Weighted clusters for the spin-1/2 Heisenberg model on the pendant-spin lonsdaleite lattice, J = (1, −0.3, −1)

Spins 1/2 sit on the infinite lonsdaleite lattice with one extra site hanging from every site. Its 3D cell has eight sites (A1 to A4, B1 to B4), and A2(−1,0,0) is A2 shifted by (−1,0,0) cells. Each cell's twelve bonds form three symmetry classes:
class 1, J₁ = 1: A1–A2, A1–A2(−1,0,0), A1–A2(0,1,0), A3–A4, A3–A4(−1,0,0), A3–A4(0,1,0) (making sheets)
class 2, J₂ = −0.3: A1–A3, A2–A4(0,0,−1) (making dimers)
class 3, J₃ = −1: A1–B1, A2–B3, A3–B4, A4–B2 (to the pendant sites, making dimers)
H = Σ J Sᵢ·Sⱼ counts each bond once, with ħ = 1. Bound the ground-state energy per site, e.

Bounds are rounded outwards (lower ones down, upper ones up), and a tiny safety margin can shift even round values. Unless stated otherwise, gaps and percentages come from the printed numbers.

Let c₁, c₂, c₃ be the means of ⟨S·S⟩ over each class. Then e = 0.75 c₁ − 0.075 c₂ − 0.5 c₃. Adding angular momenta shows −c₂ ≥ −1/4 on a bond, −c₃ ≥ −1/4 on a bond and 3c₁ ≥ −5/4 on a three-arm star (A1, A2, A2(−1,0,0), A2(0,1,0)). Multiplying by 0.075, 0.5 and 0.25 and summing gives e ≥ −0.4563.

Any state bounds e from above. These repeat a unit along the given cell vectors, perhaps with commuting or disjoint gates on top, so that interval arithmetic can evaluate them on the infinite lattice.
optimized unit | repeated by | e ≤
eight unentangled spins | (1,0,0) (0,1,0) (0,0,1) | −0.3312
eight spins with 12 commuting gates exp(−iθSᶻSᶻ), one a bond, in local axes | (1,0,0) (0,1,0) (0,0,1) | −0.3818
two 12-site clusters | (2,1,0) (1,2,0) (0,0,1) | −0.3703
two 12-site clusters joined by four 4-site gates | (1,2,0) (1,1,−1) (1,−1,0) | −0.3868

For Anderson's cluster bound, spread one cell's total couplings, 6 for c₁, −0.6 for c₂ and −4 for c₃, over the matching terms in a cluster, to make an operator W. Averaged over its symmetry copies, ⟨W⟩ = 8e in the ground state, so e ≥ λ/8 for its lowest eigenvalue λ. The weights can be tuned, and other terms added with weights that cancel over equivalent places, since neither changes that average. These are six of 48 clusters tried with tuned weights, each the best trade-off of bound and simplicity in its size range, except III, picked as a weaker contrast:
I, A1 with four of its five neighbours and one further site: A1, A2, A3, A2(−1,0,0), A2(0,1,0), B3
II, A1 with four of its five neighbours and three further sites: A1, A3, A2, A2(−1,0,0), A2(0,1,0), B3, B3(−1,0,0), B3(0,1,0)
III, a class-2 bond with its eight neighbours: A1, A3, B1, B4, A2, A4, A2(−1,0,0), A2(0,1,0), A4(−1,0,0), A4(0,1,0)
IV, a class-1 bond with its eight neighbours and one further site: A1, A2, B1, B3, A3, A1(1,0,0), A1(0,−1,0), A4(0,0,−1), A2(−1,0,0), A2(0,1,0), A3(0,0,−1)
V, a class-1 bond with its eight neighbours and three further sites: A1, A2, B1, B3, A3, A1(1,0,0), A1(0,−1,0), A4(0,0,−1), A2(−1,0,0), A2(0,1,0), A3(0,0,−1), A4(−1,0,−1), A4(0,1,−1)
VI, a class-2 bond with its eight neighbours and six further sites: A1, A3, B1, B4, A2, A4, A2(−1,0,0), A2(0,1,0), A4(−1,0,0), A4(0,1,0), B2, B3, B2(−1,0,0), B2(0,1,0), B3(−1,0,0), B3(0,1,0)

The table has certified lower bounds on e, with the number of free weights in brackets. The gap is from a row's best bound to the best trial state's energy, relative to that energy's magnitude, 0.3868.
cluster | sites | bonds by class | equal weights | tuned weights | added pair terms | added four-site terms | gap | seconds
I | 6 | 3+1+1 | −0.4450 | −0.4427 (1) | −0.4426 (3) | −0.4426 (8) | 14% | <0.1
II | 8 | 3+1+3 | −0.4376 | none free | none free | none free | 13% | <0.1
III | 10 | 6+1+2 | −0.4428 | none free | none free | none free | 14% | <0.1
IV | 11 | 6+2+2 | −0.4845 | −0.4299 (5) | −0.4183 (20) | not run | 8.1% | 0.3
V | 13 | 8+4+2 | −0.4456 | −0.4288 (7) | −0.4174 (29) | not run | 7.9% | 12
VI | 16 | 6+1+8 | −0.4285 | −0.4285 (1) | −0.4066 (2) | not run | 5.1% | 12
On VI, tuned weights close none of the gap from −0.4285 and added pair terms 53%. The 8 sites of II beat the 10 of III by 0.0052.

Number the sites of V from 1 to 13. Each row's terms share its weight evenly.
for | terms | equal weight | mean in a ground state of that W | tuned weight
c₁ | 1–2 | 0.75 | −0.206 | 2.2
c₁ | 1–9, 1–10 | 1.5 | −0.460 | 1.9
c₁ | 2–6, 2–7 | 1.5 | −0.468 | 1.9
c₁ | 8–11 | 0.75 | −0.418 | 0
c₁ | 11–12, 11–13 | 1.5 | −0.415 | 0
c₂ | 1–5 | −0.15 | 0.177 | −0.2
c₂ | 2–8 | −0.15 | 0.122 | −0.2
c₂ | 9–12, 10–13 | −0.3 | 0.155 | −0.2
c₃ | 1–3 | −2 | 0.247 | −2.2
c₃ | 2–4 | −2 | 0.248 | −1.8
Equal weights let c₁ be −0.468 on 2–6 but −0.206 on the equivalent 1–2. Tuning gives these two terms the weights 0.95 and 2.2, and both means become −0.395 in a mixture of the tuned W's lowest states. For total Sᶻ = 1/2, 3/2, 5/2, 7/2, 9/2, W's lowest levels are −3.4302, −3.4302, −3.3978, −3.2293, −2.8735, and no other sector goes below the least of them. With these rounded weights, interval Cholesky factorization proves W ≥ −3.4303, so e ≥ −0.4288.

That optimum still tells apart operators that the lattice makes equivalent. Added terms equalize the sets (a), (b) and (c) in turn, each the best of up to four tried, using twelve of the 22 further free weights.
set | added terms | mean just before its turn | weight
(a) | S·S on 1–4 | −0.255 | 0.38
(a) | S·S on 2–3 | −0.259 | 0.42
(a) | S·S on 3–9, 3–10 | −0.409 | −0.5
(a) | S·S on 4–6, 4–7 | −0.415 | −0.3
(b) | S·S on 1–8 | −0.195 | 0
(b) | S·S on 1–12, 1–13 | −0.160 | 0.23
(b) | S·S on 2–5 | −0.198 | −0.04
(b) | S·S on 2–11 | −0.161 | 0.04
(b) | S·S on 5–9, 5–10 | −0.301 | −0.07
(b) | S·S on 6–8, 7–8 | −0.306 | −0.14
(b) | S·S on 9–11, 10–11 | −0.227 | −0.02
(c) | S·S on 2–12, 2–13 | 0.149 | −0.32
(c) | S·S on 5–6, 5–7 | 0.151 | 0.07
(c) | S·S on 8–9, 8–10 | 0.152 | 0.08
(c) | S·S on 9–13, 10–12 | 0.156 | 0.17
The ten earlier weights are now 2, 1.84, 2.16, 0, 0, −0.25, −0.47, 0.12, −2.22, −1.78. With this rounding, W ≥ −3.3401, so e ≥ −0.4176, a gain of 0.0112. With unrounded weights, the three steps bring 65%, 34% and 1% of the gain. The table's −0.4174 comes from a separate certificate, with all 29 free weights tuned to seven decimals.

The best lower bound is the table's entry for VI with added pair terms, whose certificate isn't printed. So −0.4066 ≤ e ≤ −0.3868, which is 0.0556 to 0.0754 below the unentangled state's −0.3312. Quantum Monte Carlo on 1152 sites at temperature 1/40 gives an uncertified −0.3890 ± 0.0001, 89% of the way from the lower bound to the upper.
uncertified mean | optimum of cluster VI | best trial state | difference × coefficient in e
c₁ | −0.3757 | −0.3444 | 0.0235
c₂ | 0.1678 | 0.1876 | −0.0015
c₃ | 0.2243 | 0.2291 | −0.0024
The last column adds up to 0.0196, which differs from cluster VI's gap of 0.0198 owing to rounding.

Retuning cluster V, without added terms, at other values of J₃ gives these bounds, beside its uncertified means:
J₃ | e ≥ | c₁ | c₂ | c₃
−1.75 | −0.5195 | −0.39 | 0.17 | 0.24
−1.5 | −0.4891 | −0.39 | 0.17 | 0.24
−1.25 | −0.4588 | −0.39 | 0.17 | 0.24
−0.75 | −0.3991 | −0.40 | 0.17 | 0.24
−0.5 | −0.3700 | −0.40 | 0.18 | 0.23
0 | −0.3202 | −0.41 | 0.16 | 0.02
Used as a trial state at another J₃, the original ground state has energy e + (0.5 c₃)(J₃ + 1), which can't be below that row's bound. Since e ≤ −0.3868, J₃ = 0 gives c₃ ≥ (−0.3202 + 0.3868)/0.5 ≥ 0.133.